Local energies for two electrons on an open chain of five sites

The bonds ⟨ij⟩ are 1–2, 2–3, 3–4, 4–5. An up and a down electron hop with amplitude −t, and have energy U on the same site and V on bonded sites. Enclose the lowest eigenvalue E₀ for
  (a) t = 2; U = −2; V = 3
  (b) t = 1; U = 4; V = −4
  (c) t = 2 on 1–2, 4–5 and 1 elsewhere; U = 12; V = 2

Bounds are rounded outwards (lower ones down, upper ones up). Percentages come from the rounded numbers as printed.

(a) Let ψ depend on the particles' sites, in the order named. No off-diagonal element is positive, so by Perron–Frobenius some ground state is nonnegative and has every symmetry. Up to the site permutation (1 5)(2 4), and exchanging the electrons, the amplitudes (with their weights) are ψ₁ on [1,1] (2), ψ₂ on [1,2] (4), ψ₃ on [1,3] (4), ψ₄ on [1,4] (4), ψ₅ on [1,5] (2), ψ₆ on [2,2] (2), ψ₇ on [2,3] (4), ψ₈ on [2,4] (2), ψ₉ on [3,3] (1). The weight w counts the configurations that share an amplitude. H is symmetric for the squared norm Σ wψ², and ⟨H⟩ = Σ wψ(Hψ)/Σ wψ². On the amplitudes, H acts as
  (Hψ)₁ = −2ψ₁ − 4ψ₂
  (Hψ)₂ = −2ψ₁ + 3ψ₂ − 2ψ₃ − 2ψ₆
  (Hψ)₃ = −2ψ₂ − 2ψ₄ − 2ψ₇
  (Hψ)₄ = −2ψ₃ − 2ψ₅ − 2ψ₈
  (Hψ)₅ = −4ψ₄
  (Hψ)₆ = −4ψ₂ − 2ψ₆ − 4ψ₇
  (Hψ)₇ = −2ψ₃ − 2ψ₆ + 3ψ₇ − 2ψ₈ − 2ψ₉
  (Hψ)₈ = −4ψ₄ − 4ψ₇
  (Hψ)₉ = −8ψ₇ − 2ψ₉
The row sums are −6, −3, −6, −6, −4, −10, −5, −8, −10, so E₀ ≥ −10 (Gershgorin).

For any positive ψ, the lowest level is a weighted average of the entry-by-entry ratios Hψ/ψ, as the overlap of ψ with that nonnegative ground state shows. So the least ratio is a lower bound (Barta), while ⟨H⟩ is an upper bound. ψ = (2, 2, 2, 2, 2, 4, 3, 3, 5) gives Hψ = (−12, −10, −14, −14, −8, −28, −19, −20, −34), with ratios of about −6, −5, −7, −7, −4, −7, −6.33, −6.67, −6.8. The least gives E₀ ≥ −7, and ⟨H⟩ = (−48 − 80 − 112 − 112 − 32 − 224 − 228 − 120 − 170)/(8 + 16 + 16 + 16 + 8 + 32 + 36 + 18 + 25) = −1126/175 ≤ −6.4342.

ψ = (5, 5, 6, 6, 4, 12, 9, 9, 16) gives Hψ = (−30, −31, −40, −38, −24, −80, −59, −60, −104), with ratios of about −6, −6.2, −6.67, −6.33, −6, −6.67, −6.56, −6.67, −6.5. The least gives E₀ ≥ −20/3 ≥ −6.6667, and ⟨H⟩ = (−300 − 620 − 960 − 912 − 192 − 1920 − 2124 − 1080 − 1664)/(50 + 100 + 144 + 144 + 32 + 288 + 324 + 162 + 256) = −2443/375 ≤ −6.5146.

Hence −6.6667 ≤ E₀ ≤ −6.5146, a gap of 3.4% of the trial energy's depth below the best unsymmetrized configuration (at −2). Numerically (uncertified) E₀ ≈ −6.5220, so the lower bound has 95% of the slack.

(b) Now
  (Hψ)₁ = 4ψ₁ − 2ψ₂
  (Hψ)₂ = −ψ₁ − 4ψ₂ − ψ₃ − ψ₆
  (Hψ)₃ = −ψ₂ − ψ₄ − ψ₇
  (Hψ)₄ = −ψ₃ − ψ₅ − ψ₈
  (Hψ)₅ = −2ψ₄
  (Hψ)₆ = −2ψ₂ + 4ψ₆ − 2ψ₇
  (Hψ)₇ = −ψ₃ − ψ₆ − 4ψ₇ − ψ₈ − ψ₉
  (Hψ)₈ = −2ψ₄ − 2ψ₇
  (Hψ)₉ = −4ψ₇ + 4ψ₉
The row sums are 2, −7, −3, −3, −2, 0, −8, −4, 0, so E₀ ≥ −8.

ψ = (1, 3, 2, 2, 1, 2, 6, 3, 3) gives Hψ = (−2, −17, −11, −6, −4, −10, −34, −16, −12), with ratios of about −2, −5.67, −5.5, −3, −4, −5, −5.67, −5.33, −4. The least gives E₀ ≥ −17/3 ≥ −5.6667, and ⟨H⟩ = (−4 − 204 − 88 − 48 − 8 − 40 − 816 − 96 − 36)/(2 + 36 + 16 + 16 + 2 + 8 + 144 + 18 + 9) = −1340/251 ≤ −5.3386.

ψ = (3, 11, 6, 3, 2, 7, 19, 8, 8) gives Hψ = (−10, −60, −33, −16, −6, −32, −105, −44, −44), with ratios of about −3.33, −5.45, −5.5, −5.33, −3, −4.57, −5.53, −5.5, −5.5. The least gives E₀ ≥ −105/19 ≥ −5.5264, and ⟨H⟩ = (−60 − 2640 − 792 − 192 − 24 − 448 − 7980 − 704 − 352)/(18 + 484 + 144 + 36 + 8 + 98 + 1444 + 128 + 64) = −1649/303 ≤ −5.4422.

Hence −5.5264 ≤ E₀ ≤ −5.4422, a gap of 5.8% of the trial energy's depth below the best unsymmetrized configuration (at −4). Numerically E₀ ≈ −5.4569, so the lower bound has 83% of the slack.

(c) Now
  (Hψ)₁ = 12ψ₁ − 4ψ₂
  (Hψ)₂ = −2ψ₁ + 2ψ₂ − ψ₃ − 2ψ₆
  (Hψ)₃ = −ψ₂ − ψ₄ − 2ψ₇
  (Hψ)₄ = −ψ₃ − 2ψ₅ − 2ψ₈
  (Hψ)₅ = −4ψ₄
  (Hψ)₆ = −4ψ₂ + 12ψ₆ − 2ψ₇
  (Hψ)₇ = −2ψ₃ − ψ₆ + 2ψ₇ − ψ₈ − ψ₉
  (Hψ)₈ = −4ψ₄ − 2ψ₇
  (Hψ)₉ = −4ψ₇ + 12ψ₉
The row sums are 8, −3, −4, −5, −4, 6, −3, −6, 8, so E₀ ≥ −6.

ψ = (1, 2, 3, 5, 5, 1, 2, 5, 1) gives Hψ = (4, −3, −11, −23, −20, 0, −9, −24, 4), with ratios of about 4, −1.5, −3.67, −4.6, −4, 0, −4.5, −4.8, 4. The least gives E₀ ≥ −24/5 = −4.8, and ⟨H⟩ = (8 − 24 − 132 − 460 − 200 − 72 − 240 + 4)/(2 + 16 + 36 + 100 + 50 + 2 + 16 + 50 + 1) = −372/91 ≤ −4.0879.

ψ = (1, 2, 5, 12, 11, 1, 4, 13, 1) gives Hψ = (4, −5, −22, −53, −48, −4, −17, −56, −4), with ratios of about 4, −2.5, −4.4, −4.42, −4.36, −4, −4.25, −4.31, −4. The least gives E₀ ≥ −53/12 ≥ −4.4167, and ⟨H⟩ = (8 − 40 − 440 − 2544 − 1056 − 8 − 272 − 1456 − 4)/(2 + 16 + 100 + 576 + 242 + 2 + 64 + 338 + 1) = −5812/1341 ≤ −4.3340.

Hence −4.4167 ≤ E₀ ≤ −4.3340, a gap of 1.9% of the trial energy's depth below the best unsymmetrized configuration (at 0). Numerically E₀ ≈ −4.3544, so the lower bound has 75% of the slack.